Do 5pσ and 5gφ cross in SiF²²⁺?

An electron in ℝ³ has H = −½Δ − 14/r_A − 9/r_B in atomic units, with A and B fixed R apart. In ξ = (r_A+r_B)/R and η = (r_B−r_A)/R, the level 5pσ has axial angular momentum m = 0, 3 nodes in ξ and one node in η, and 5gφ has m = 3, no node in ξ and one node in η (the names are those of the united atom). Are their energies E(R) ever equal?

Bounds are rounded outwards (lower ones down, upper ones up). The column "apart by at least" and the percentage come from the printed bounds.

5pσ starts from charge 23's 5p as −529/50 − 71.10R². 4sσ and 5pσ never cross, so at large R they end at −49/8 (n = 4 on A) and −98/25 (n = 5 on A), 5pσ with parabolic numbers n₁ = 3, n₂ = 1. There it is about −98/25 − 9/R + 135/(14R²).
5gφ starts from charge 23's 5g as −529/50 + 0.5386R². 4fφ and 5gφ never cross, so at large R they end at −49/8 (n = 4 on A) and −98/25 (n = 5 on A), 5gφ with parabolic numbers n₁ = 0, n₂ = 1. There it is about −98/25 − 9/R − 135/(28R²).
These series put 5pσ lower at small R and 5gφ lower at large R.

With E = −2p²/R², 2r_Ar_B(H−E) is the sum of X = −∂(ξ²−1)∂ + m²/(ξ²−1) + p²(ξ²−1) − 23Rξ on ξ > 1 and Y = −∂(1−η²)∂ + m²/(1−η²) + p²(1−η²) − 5Rη on |η| < 1. 5pσ pairs X's fourth eigenvalue α with Y's second β, and 5gφ the lowest with the second. As α + β grows with p and vanishes at the level, a level is above a trial energy exactly when its α + β > 0 there. On Laguerre and Legendre series, X and Y are diagonal plus a sum of squares. Dropping the squares beyond a cut gives exact floors under α and β, and zeroing the coefficients beyond it gives ceilings.
At R = 0.3 and p = 0.695, 5pσ has α ≤ −2.62 and β ≤ 2.42, so α + β ≤ −0.2; 5gφ has α ≥ −20.0 and β ≥ 20.3, so α + β ≥ 0.3. So 5pσ < −2(0.695/0.3)² < 5gφ.
At R = 0.5 and p = 1.13, 5pσ has α ≥ −2.8 and β ≥ 3.0, so α + β ≥ 0.2; 5gφ has α ≤ −21.4 and β ≤ 21.0, so α + β ≤ −0.4. So 5gφ < −2(1.13/0.5)² < 5pσ.
Hence they cross between 0.3 and 0.5. At 0.5, cuts at N Laguerre and L Legendre terms give:
N | L | 5gφ | 5pσ | apart by at least | time
5 | 3 | [−10.9, −10.4] | [−11.7, −10.0] | overlap | 10 ms
6 | 3 | [−10.88, −10.43] | [−10.29, −10.04] | 0.14 | 10 ms
7 | 5 | [−10.435, −10.434] | [−10.067, −10.065] | 0.367 | 10 ms

Bisecting [0.3, 0.5], with cuts that enclose each level to 1/30 of their difference before rounding:
R | 5pσ | 5gφ | lower | N, L (each the larger of the two levels')
0.4 | [−10.4803, −10.4802] | [−10.4888, −10.4886] | 5gφ | 7, 6
0.35 | [−10.70, −10.69] | [−10.52, −10.51] | 5pσ | 8, 5
0.38 | [−10.566, −10.565] | [−10.500, −10.497] | 5pσ | 7, 5
0.39 | [−10.524, −10.522] | [−10.494, −10.493] | 5pσ | 7, 5
0.395 | [−10.502, −10.501] | [−10.492, −10.491] | 5pσ | 7, 5
0.398 | [−10.48877, −10.48875] | [−10.48965, −10.48962] | 5gφ | 7, 6
0.396 | [−10.4973, −10.4972] | [−10.4907, −10.4905] | 5pσ | 7, 6
0.397 | [−10.4931, −10.4930] | [−10.4902, −10.4900] | 5pσ | 7, 6
A crossing lies in [0.397, 0.398], a range of 0.25%. The product RE falls as R grows, by the virial theorem, so the energy there is between 0.398×(−10.489)/0.397 ≥ −10.516 and 0.397×(−10.493)/0.398 ≤ −10.466, using long cuts for 5pσ's floor at 0.398 and its ceiling at 0.397.

There, uncertified, 5pσ has kinetic energy 8.80, ⟨ξ⟩ = 3.38 and ⟨η⟩ = −0.27 in its eigenfunctions of X and Y, and 5gφ has 10.30, 5.10 and 0.01, so the slopes differ by 1.50/0.397 ≈ 3.8.

Since RE falls, on a stretch [x, y] the difference 5pσ − 5gφ is at least (y × 5pσ's floor at y − x × 5gφ's ceiling at x)/y:
on [0.87, 1], (0.87×10.1 − 1×8.5)/1 ≥ 0.287;
on [0.771, 0.87], (0.771×10.2 − 0.87×8.9)/0.87 ≥ 0.139;
on [0.699, 0.771], (0.699×10.2 − 0.771×9.1)/0.771 ≥ 0.147;
on [0.644, 0.699], (0.644×10.33 − 0.699×9.34)/0.699 ≥ 0.177;
on [0.602, 0.644], (0.602×10.36 − 0.644×9.53)/0.644 ≥ 0.154;
on [0.569, 0.602], (0.569×10.38 − 0.602×9.68)/0.602 ≥ 0.130;
on [0.542, 0.569], (0.542×10.4 − 0.569×9.8)/0.569 ≥ 0.106;
on [0.5, 0.503], (0.5×10.43 − 0.503×10.06)/0.503 ≥ 0.307.
With 2 more such stretches, not shown, that excludes a crossing from 0.5 to 1.